Stretching zero-point energy of chloroamine

Consider the 3 bonds of chloroamine (SMILES NCl), leaving out all other motion: 1 is N–Cl (1.760 Å, a = 1.67 Å⁻¹); 2 and 3 are N–H (1.016 Å, a = 2.15 Å⁻¹). With Δrᵢ a bond's extension and aᵢ its Morse parameter, let xᵢ = aᵢΔrᵢ ∈ ℝ, pᵢ = −i∂/∂xᵢ and yᵢ = 1 − exp(−xᵢ). Wilson's kinetic matrix and B3LYP/def2-TZVPP force constants, rounded and without couplings under 0.4%, give symmetric matrices g and f. In cm⁻¹, H = p·gp + y·fy, with

p·gp = 4.7p₁² + 82.9(p₂² + p₃²) − 2.1(p₁p₂ + p₁p₃) − 3.1p₂p₃,
y·fy = 30700y₁² + 37200(y₂² + y₃²) − 610(y₁y₂ + y₁y₃) − 390y₂y₃.

Bound its lowest eigenvalue E. All claims are about this model, not about experiment.

Bounds, including any figure marked "at least", are rounded outwards (lower ones down, upper ones up); within lower bounds, ε and d·η/2 are rounded up, and the bonds' energies down, while the full N is shrunk slightly. The percentages below come from the printed numbers.

Uncoupled, each bond would be a Morse oscillator with energy √(gᵢᵢfᵢᵢ) − gᵢᵢ/4, in all 378.680 + 2·1735.373 = 3849.426. Since |2gᵢⱼpᵢpⱼ| ≤ ε(gᵢᵢpᵢ² + gⱼⱼpⱼ²) for ε = |gᵢⱼ|/√(gᵢᵢgⱼⱼ), and likewise for f, paying for the cross terms leaves the shares (0.892, 0.927, 0.927) of the gᵢᵢ and (0.98, 0.984, 0.984) of the fᵢᵢ. So E ≥ 354.1 + 2·1657.99 = 3670.08, and with one quantum in bond 1 the next level is at least 4372.

Completing a square with any vector field F(x) gives p·gp ≥ div F − F·g⁻¹F. Take F = N(y − η) for a matrix N with diagonal d, so that div F = Σdᵢ(1 − yᵢ), and put η = f⁻¹d/2. What remains is a quadratic form, and

E ≥ tr N − d·η/2 whenever f − Nᵀg⁻¹N ⪰ 0.

For N = diag(328.8, 1708.5, 1708.5) that matrix has the pivots 7560, 1420, 7.65, and E ≥ 3745.8 − 40.48. The choice N = √(gf) makes the matrix vanish. Its trace is half the sum of the harmonic frequencies 757.2, 3471.4, 3554.2, which before their rounding is at least 3891.3490. It has d = (379.34, 1756.00, 1756.00) and η = (0.00665, 0.0238, 0.0238), whose unrounded values give d·η/2 ≤ 43.0217. A rounded version that passes the test exactly is N = [379.34, −19.06, −19.06; −26.98, 1755.99, −21.08; −26.98, −21.08, 1755.99], which gives 3848.299.

From above, take the product of exp(−bᵢ(1 − mᵢ)xᵢ + bᵢyᵢ), with b = (80.82, 21.18, 21.18) and means ⟨y⟩ = m = (0.00666, 0.0238, 0.0238). Its energy is 1902.696 (kinetic) + 1903.236 (variances) + 43.091 (m·fm). Ritz's method multiplies it by polynomials in y. Each distance below is to the best opposite bound, 3848.329817 or 3848.329828, relative to the anharmonic correction 43.0217.

method | bound | distance | time
N diagonal | ≥ 3705.32 | 332% | 20 ms
N full (9 entries) | ≥ 3848.3273 | 0.0059% | 3 ms
degree 0 (1 function) | ≤ 3849.03 | 1.6% | 20 ms
degree 2 (10 functions) | ≤ 3848.343 | 0.031% | 20 ms
degree 4 (35 functions) | ≤ 3848.329864 | 0.00011% | 20 ms
degree 6 (84 functions) | ≤ 3848.329828 | 2.6×10⁻⁵% | 20 ms

Temple's inequality, with the variance 0.005220 at degree 6 and the next level's bound 4372, gives E ≥ 3848.329817. That beats the full N. So 3848.329817 ≤ E ≤ 3848.329828 for chloroamine, and the uncoupled value is too high by at least 1.0.

Forcing some entries of N to zero, and maximizing its trace again, shows what the 2 kinds of pair with the largest |NᵢⱼNⱼᵢ| are worth; the loss is the fall in the lower bound. Couplings are relative to the geometric mean of the diagonal, and the correlation of the y's is the Ritz state's.

pairs | bonds | in g | in f | correlation | loss
(1,2) (1,3) | N–Cl, N–H | −0.053 | −0.009 | −0.017 | 71
(2,3) | N–H, N–H | −0.019 | −0.005 | −0.007 | 41

For other masses, recalculate the full N, and the Ritz value at degree 6 with b and m adapted to the new g. A deuteron on bond 2 makes g₂₂ = 44.27 and 3384.8921 ≤ E ≤ 3384.8957.

Gaps and ratios use the printed bounds unless stated. Intermediate decimals and uncertified values are each rounded from full precision. The final lower bound is from Temple's inequality. The rounded N that is printed proves less.